The bottom of a frustrated band on an infinite decorated chain of four sites per cell

The operator cᵢ† puts a particle on site i. H is the sum of h over all shifts of the site numbers by multiples of 4. Enclose the lowest one-particle energy E₀ for
  (a) h = (−2c₁†c₂ + 2c₁†c₃ − 2c₂†c₃ − 2c₂†c₇ − c₃†c₄ − c₃†c₈ − 2c₄†c₈ + h.c.) + c₃†c₃ − c₄†c₄
  (b) h = (−2c₁†c₂ + c₁†c₃ − 2c₂†c₃ − 2c₂†c₇ + c₃†c₄ − 2c₃†c₈ + c₄†c₈ + h.c.) + c₂†c₂ + c₃†c₃
  (c) h = (−c₁†c₂ + c₁†c₃ − c₂†c₃ − c₂†c₇ + c₃†c₄ + c₃†c₈ − c₄†c₈ + h.c.) + c₁†c₁ − c₂†c₂ + c₃†c₃ + 2c₄†c₄
  (d) h = (−c₁†c₂ − c₁†c₃ − 2c₂†c₃ − c₂†c₇ − c₃†c₄ − 2c₃†c₈ + c₄†c₈ + h.c.)

Bounds are rounded outwards (lower ones down, upper ones up). Percentages come from the rounded numbers as printed.

(a) For amplitudes that gain a phase z = exp(ik) per cell, H becomes
  [0, −2, 2, 0]
  [−2, 0, −2 − 2z, 0]
  [2, −2 − 2z⁻¹, 1, −1 − z]
  [0, 0, −1 − z⁻¹, −1 − 2z − 2z⁻¹]
Making every hopping negative can only lower E₀, as replacing ψ by |ψ| shows. The least ratio Hψ/ψ of any positive ψ is then a lower bound (Barta). With all hoppings negative and z = 1, (3, 4, 5, 7) goes to (−18, −26, −31, −45), so E₀ ≥ −13/2 = −6.5.

With the true signs, and x = cos k in [−1, 1], the leading minors of H + 6 are
  6
  32
  −32x + 168 ≥ 136, least at x = 1
  128x² − 896x + 776 ≥ 8, least at x = 1
The last is never negative and the others are positive, so by Sylvester's criterion E₀ ≥ −6. But det(H + 5.9) = 124.8x² − 845.656x + 711.5461 is −9.3099 at x = 1, so a level lies below −5.9.

Hence −6 ≤ E₀ ≤ −5.9, a gap of 1.7% of the upper bound's depth below the spectrum's mean (at 0). Numerically (uncertified) E₀ ≈ −5.9553, so the upper bound has 55% of the slack.

(b) Now H(z) is
  [0, −2, 1, 0]
  [−2, 1, −2 − 2z, 0]
  [1, −2 − 2z⁻¹, 1, 1 − 2z]
  [0, 0, 1 − 2z⁻¹, z + z⁻¹]
With all hoppings negative and z = 1, (4, 6, 7, 6) goes to (−19, −30, −39, −33), so E₀ ≥ −39/7 ≥ −5.58.

With the true signs, the leading minors of H + 4 are
  4
  16
  −24x + 51 ≥ 27, least at x = 1
  −48x² + 70x + 124 ≥ 6, least at x = −1
So E₀ ≥ −4. But det(H + 3.9) = −46.4x² + 61.838x + 103.6121 is −4.6259 at x = −1, so a level lies below −3.9.

Hence −4 ≤ E₀ ≤ −3.9, a gap of 2.3% of the upper bound's depth below the spectrum's mean (at 1/2). Numerically E₀ ≈ −3.9453, so the lower bound has 55% of the slack.

(c) Now H(z) is
  [1, −1, 1, 0]
  [−1, −1, −1 − z, 0]
  [1, −1 − z⁻¹, 1, 1 + z]
  [0, 0, 1 + z⁻¹, 2 − z − z⁻¹]
With all hoppings negative and z = 1, (4, 9, 8, 5) goes to (−13, −29, −24, −16), so E₀ ≥ −13/4 = −3.25.

With the true signs, the leading minors of H + 2.8 are
  3.8
  5.84
  −5.6x + 14.792 ≥ 9.192, least at x = 1
  11.2x² − 68.144x + 59.3216 ≥ 2.3776, least at x = 1
So E₀ ≥ −2.8. But det(H + 2.7) = 10.8x² − 60.906x + 48.0431 is −2.0629 at x = 1, so a level lies below −2.7.

Hence −2.8 ≤ E₀ ≤ −2.7, a gap of 2.9% of the upper bound's depth below the spectrum's mean (at 3/4). Numerically E₀ ≈ −2.7489, so the lower bound has 51% of the slack.

(d) Now H(z) is
  [0, −1, −1, 0]
  [−1, 0, −2 − z, 0]
  [−1, −2 − z⁻¹, 0, −1 − 2z]
  [0, 0, −1 − 2z⁻¹, z + z⁻¹]
With all hoppings negative and z = 1, (1, 2, 3, 3) goes to (−5, −10, −16, −15), so E₀ ≥ −16/3 ≥ −5.34.

With the true signs, the leading minors of H + 4.3 are
  4.3
  17.49
  −19.2x + 45.407 ≥ 26.207, least at x = 1
  −38.4x² − 61.706x + 107.8001 ≥ 7.6941, least at x = 1
So E₀ ≥ −4.3. But det(H + 4.2) = −37.6x² − 64.144x + 87.6896 is −14.0544 at x = 1, so a level lies below −4.2.

Hence −4.3 ≤ E₀ ≤ −4.2, a gap of 2.4% of the upper bound's depth below the spectrum's mean (at 0). Numerically E₀ ≈ −4.2658, so the upper bound has 66% of the slack.